Three-index conditions on a few orbitals: 1-azabutadiene (H₂CCHCHNH), (8e, 8o)

The model geometry is planar Cs, with these bond lengths in Å: C1–C2 1.33; C2–C3 1.46; C3–N 1.26; C1–H1 1.08; C1–H2 1.08; C2–H3 1.08; C3–H4 1.09; N–H5 1.02. Angles: C3–C2–C1 123°, N–C3–C2 128°, H3–C2–C1 121°, H1–C1–C2 122°, H2–C1–C2 121°, H4–C3–C2 116°, H5–N–C3 114°. Dihedrals: N–C3–C2–C1 180°, C3–C2–C1–H1 180°, H5–N–C3–C2 0°. H is the Coulomb Hamiltonian of 8 electrons in the 8 natural orbitals of a ¹A′ CASSCF/cc-pVDZ solution, with 11 inner orbitals (11 a′) kept full. This finite model is defined by its integrals in double precision, and its lower bounds say nothing about the continuum.

Orbitals (Cs labels; main atomic weights):
1 (a′): σ(C1–H2); H2 1s 44%, C1 2p 40%
2 (a′): σ(N–H5); N 2p 52%, H5 1s 38%
3 (a″): π(C–C, C–N); C3 2p 34%, C2 2p 27%, N 2p 24%
4 (a″): π(C1–C2, C3–N); C1 2p 34%, N 2p 32%, C2 2p 22%
5 (a″): π*(C1–C2, C3–N); C1 2p 36%, N 2p 26%, C2 2p 19%
6 (a″): π*(C–C, C–N); C3 2p 35%, C2 2p 30%, N 2p 18%
7 (a′): σ*(N–H5); H5 1s 56%, N 2p 28%
8 (a′): σ*(C1–H2); H2 1s 53%, C1 2p 25%

The determinant Φ with occupations |22220000⟩ lies at −170.9338 hartree. E is H's lowest singlet eigenvalue, in millihartree (mEh) from there, and −E will be called the correlation energy. On which orbitals must T1 and T2′ be imposed to mend the DQG lower bound?

Energy bounds are rounded outwards (lower ones down, upper ones up). The gaps and percentages that follow come from the printed numbers.

⟨H⟩ is linear in the one- and two-electron density matrices (the moments), so its minimum under conditions that every state obeys is a lower bound, here certified in interval arithmetic. The minimizing moments are called the optimum. With annihilators a, occupations n = a†a and their total N, ⟨B†B⟩ ≥ 0 for any linear combination B of monomials aa (D), a†a† (Q) or a†a (G). For aaa (T1) or a†aa (T2), the three-electron terms cancel in ⟨B†B + BB†⟩ ≥ 0. T2′ is ⟨B†B + CC†⟩ ≥ 0, where C is of type a†aa and B adds single annihilators to it. The moments are spin-invariant, and obey the sum rules ⟨X(N − 8)⟩ = ⟨XS_z⟩ = 0 for X = 1 or a†a.

Full CI (900 ¹A′ functions) gives a state Ψ with the leading weights |22220000⟩ 0.901, |22111100⟩ 0.031, |22202000⟩ 0.027, |20220020⟩ 0.0079, |02220002⟩ 0.0071, |22022000⟩ 0.0071 and occupations 1.981, 1.978, 1.939, 1.898, 0.108, 0.056, 0.021, 0.018. Ψ proves E ≤ −101.8799 and is numerically exact, so a lower bound's gap to that is its own slack. DQG gives E ≥ −107.68 in 0.6 s, a gap of 5.8001 mEh, or 5.7% of the correlation energy.

Restricted to k orbitals, T1 and T2′ are matrices with one row for each operator, or k(2k² − k + 1) spin-adapted rows. The DQG optimum, with (uncertified) occupations 1.980, 1.976, 1.938, 1.891, 0.112, 0.060, 0.024, 0.020, violates them by over 10⁻⁵ on 19 of the 28 pairs, 56 of the 56 triples and 70 of the 70 quadruples of orbitals. An eigenvalue is the least value of a condition's mean square over B with coefficients of norm 1. Each line below adds the conditions on one of the most violated sets to DQG, or on all sets of a size at once, as separate matrices.
orbitals | rows | lowest eigenvalue | E ≥ | DQG gap closed
{3,6} | 14 | −0.0052 | −107.59 | 1.6%
{7,8} | 14 | −0.0022 | −107.67 | 0.2%
{3,4,6} | 48 | −0.0067 | −107.21 | 8.1%
{3,5,6} | 48 | −0.0060 | −107.13 | 9.5%
{2,3,6} | 48 | −0.0054 | −107.58 | 1.7%
{3,4,5,6} | 116 | −0.011 | −106.44 | 21%
{2,3,4,6} | 116 | −0.0067 | −107.12 | 9.7%
{3,4,6,7} | 116 | −0.0067 | −107.11 | 9.8%
{1,3,4,6} | 116 | −0.0067 | −107.11 | 9.8%
all pairs | 392 | – | −107.53 | 2.6%
all triples | 2688 | – | −106.69 | 17%
all quadruples | 8120 | – | −105.03 | 46%

Now grow the best of those quadruples, 3 [π(C–C, C–N)], 4 [π(C1–C2, C3–N)], 5 [π*(C1–C2, C3–N)] and 6 [π*(C–C, C–N)], by adding each time the orbital that exposes the lowest eigenvalue. The DQG optimum violates T1 on the set. Take B₁ = a₆↓a₅↑a₃↑ and B₂ = a₆↑a₅↑a₃↓ (braces are anticommutators).
rounded mean of | Ψ | DQG
{B₁†, B₁} = n₃↑n₅↑n₆↓ + (1−n₃↑)(1−n₅↑)(1−n₆↓) = 1 − n₃↑ − n₅↑ − n₆↓ + n₃↑n₅↑ + n₃↑n₆↓ + n₅↑n₆↓ | 0.0127 | 0.0039
{B₂†, B₂} = n₃↓n₅↑n₆↑ + (1−n₃↓)(1−n₅↑)(1−n₆↑) | 0.0014 | −0.0007
{B₁†, B₂} = [n₅↑ + (1−n₅↑)]a†₃↑a†₆↓a₆↑a₃↓ = a†₃↑a†₆↓a₆↑a₃↓ | 0.0027 | 0.0048
The last column's −0.0007 for B₂ is already impossible, and the cross term makes it worse. For B = B₁ − B₂, ⟨B†B + BB†⟩ = 0.0039 − 0.0007 − 2×0.0048 = −0.0064, against 0.0087 in Ψ.
The DQG optimum violates T2′ on the set. Take B₁ = a†₆↓a₆↑a₄↑ and B₂ = a†₃↓a₄↑a₃↑.
rounded mean of | Ψ | DQG
{B₁†, B₁} = n₄↑n₆↑(1−n₆↓) + (1−n₄↑)(1−n₆↑)n₆↓ = n₆↓ + n₄↑n₆↑ − n₄↑n₆↓ − n₆↑n₆↓ | 0.0129 | 0.0044
{B₂†, B₂} = n₃↑(1−n₃↓)n₄↑ + (1−n₃↑)n₃↓(1−n₄↑) | 0.0016 | −0.0006
{B₁†, B₂} = −[n₄↑ + (1−n₄↑)]a†₃↓a†₆↑a₆↓a₃↑ = −a†₃↓a†₆↑a₆↓a₃↑ | −0.0027 | −0.0048
The last column's −0.0006 for B₂ is already impossible, and the cross term makes it worse. For B = B₁ + B₂, ⟨B†B + BB†⟩ = 0.0044 − 0.0006 − 2×0.0048 = −0.0058, against 0.0091 in Ψ. With 116 rows on {3,4,5,6} (0.6 s), E ≥ −106.44: 21% of the DQG gap is closed.

Adding orbital 1, 2, 7 or 8 would expose an eigenvalue of −0.0075, −0.0024, −0.0027 or −0.0055, so 1 [σ(C1–H2)] is next. The previous optimum violates T1 on the enlarged set. Take B₁ = a₄↑a₁↓a₁↑, B₂ = a₆↑a₅↓a₃↑ and B₃ = a₅↓a₅↑a₄↑, with {B₁†, B₂} = 0.
rounded mean of | Ψ | optimum
{B₁†, B₁} = n₁↑n₁↓n₄↑ + (1−n₁↑)(1−n₁↓)(1−n₄↑) = 1 − n₁↑ − n₁↓ − n₄↑ + n₁↑n₁↓ + n₁↑n₄↑ + n₁↓n₄↑ | 0.94024 | 0.94540
{B₂†, B₂} = n₃↑n₅↓n₆↑ + (1−n₃↑)(1−n₅↓)(1−n₆↑) | 0.01935 | 0.01988
{B₃†, B₃} = n₄↑n₅↑n₅↓ + (1−n₄↑)(1−n₅↑)(1−n₅↓) | 0.01270 | 0.01210
{B₁†, B₃} = [n₄↑ + (1−n₄↑)]a†₁↑a†₁↓a₅↓a₅↑ = a†₁↑a†₁↓a₅↓a₅↑ | −0.00907 | −0.02176
{B₂†, B₃} = −[n₅↓ + (1−n₅↓)]a†₃↑a†₆↑a₅↑a₄↑ = −a†₃↑a†₆↑a₅↑a₄↑ | 0.01521 | 0.01528
For B = B₁ − 25B₂ + 33B₃, the last column gives ⟨B†B + BB†⟩ = 0.94540 + 625×0.01988 + 1089×0.01210 − 66×0.02176 − 1650×0.01528 = −0.10086, against 1.16917 in Ψ.
The previous optimum violates T2′ on the enlarged set. For B = a†₁↓a₄↑a₁↑, {B†, B} = n₁↑(1−n₁↓)n₄↑ + (1−n₁↑)n₁↓(1−n₄↑) = n₁↓ − n₁↑n₁↓ + n₁↑n₄↑ − n₁↓n₄↑ has the mean 0.0005 in Ψ, but −0.0005 in that optimum. With 230 rows on {1,3,4,5,6} (1.1 s), E ≥ −106.00: 29% of the DQG gap is closed.

Adding orbital 2, 7 or 8 would expose an eigenvalue of −0.0041, −0.0032 or −0.0053, so 8 [σ*(C1–H2)] is next. The previous optimum violates T1 on the enlarged set. Take B₁ = a₈↓a₈↑a₄↑ and B₂ = a₈↑a₅↓a₁↑.
rounded mean of | Ψ | optimum
{B₁†, B₁} = n₄↑n₈↑n₈↓ + (1−n₄↑)(1−n₈↑)(1−n₈↓) = 1 − n₄↑ − n₈↑ − n₈↓ + n₄↑n₈↑ + n₄↑n₈↓ + n₈↑n₈↓ | 0.0572 | 0.0565
{B₂†, B₂} = n₁↑n₅↓n₈↑ + (1−n₁↑)(1−n₅↓)(1−n₈↑) | 0.0007 | −0.0002
{B₁†, B₂} = −[n₈↑ + (1−n₈↑)]a†₄↑a†₈↓a₅↓a₁↑ = −a†₄↑a†₈↓a₅↓a₁↑ | 0.0040 | 0.0060
The last column's −0.0002 for B₂ is already impossible, and the cross term makes it worse. For B = B₁ − 6B₂, ⟨B†B + BB†⟩ = 0.0565 − 36×0.0002 − 12×0.0060 = −0.0227, against 0.0344 in Ψ.
The previous optimum violates T2′ on the enlarged set. Take B₁ = a†₈↓a₈↑a₅↓ and B₂ = a†₄↑a₈↑a₁↑.
rounded mean of | Ψ | optimum
{B₁†, B₁} = n₅↓n₈↑(1−n₈↓) + (1−n₅↓)(1−n₈↑)n₈↓ = n₈↓ + n₅↓n₈↑ − n₅↓n₈↓ − n₈↑n₈↓ | 0.0019 | 0.0007
{B₂†, B₂} = n₁↑(1−n₄↑)n₈↑ + (1−n₁↑)n₄↑(1−n₈↑) | 0.0008 | −0.0003
{B₁†, B₂} = [n₈↑ + (1−n₈↑)]a†₄↑a†₅↓a₈↓a₁↑ = a†₄↑a†₅↓a₈↓a₁↑ | −0.0003 | −0.0011
The last column's −0.0003 for B₂ is already impossible, and the cross term makes it worse. For B = B₁ + B₂, ⟨B†B + BB†⟩ = 0.0007 − 0.0003 − 2×0.0011 = −0.0018, against 0.0021 in Ψ. With 402 rows on {1,3,4,5,6,8} (1.8 s), E ≥ −104.59: 53% of the DQG gap is closed.

Adding orbital 2 or 7 would expose an eigenvalue of −0.0049 or −0.0035, so 2 [σ(N–H5)] is next. With 644 rows on {1,2,3,4,5,6,8} (3.8 s), E ≥ −103.780: 67% of the DQG gap is closed.

Orbital 7 [σ*(N–H5)] comes last. With 968 rows on {1,2,3,4,5,6,7,8} (11 s), E ≥ −101.9951: 98% of the DQG gap is closed, and 0.1152 mEh (0.11% of the correlation energy) is left.

Leaving one orbital out loses part of the full gain, from DQG to T1 and T2′ on all orbitals:
orbital | occupation in Ψ | E ≥ | share of the full gain lost
1 [σ(C1–H2)] | 1.981 | −104.14 | 38%
2 [σ(N–H5)] | 1.978 | −104.19 | 39%
3 [π(C–C, C–N)] | 1.939 | −104.41 | 42%
4 [π(C1–C2, C3–N)] | 1.898 | −105.12 | 55%
5 [π*(C1–C2, C3–N)] | 0.108 | −105.04 | 54%
6 [π*(C–C, C–N)] | 0.056 | −104.48 | 44%
7 [σ*(N–H5)] | 0.021 | −103.780 | 31%
8 [σ*(C1–H2)] | 0.018 | −103.684 | 30%

So 6 of the 8 orbitals, with 42% of the rows, bring 54% of what all 8 gain.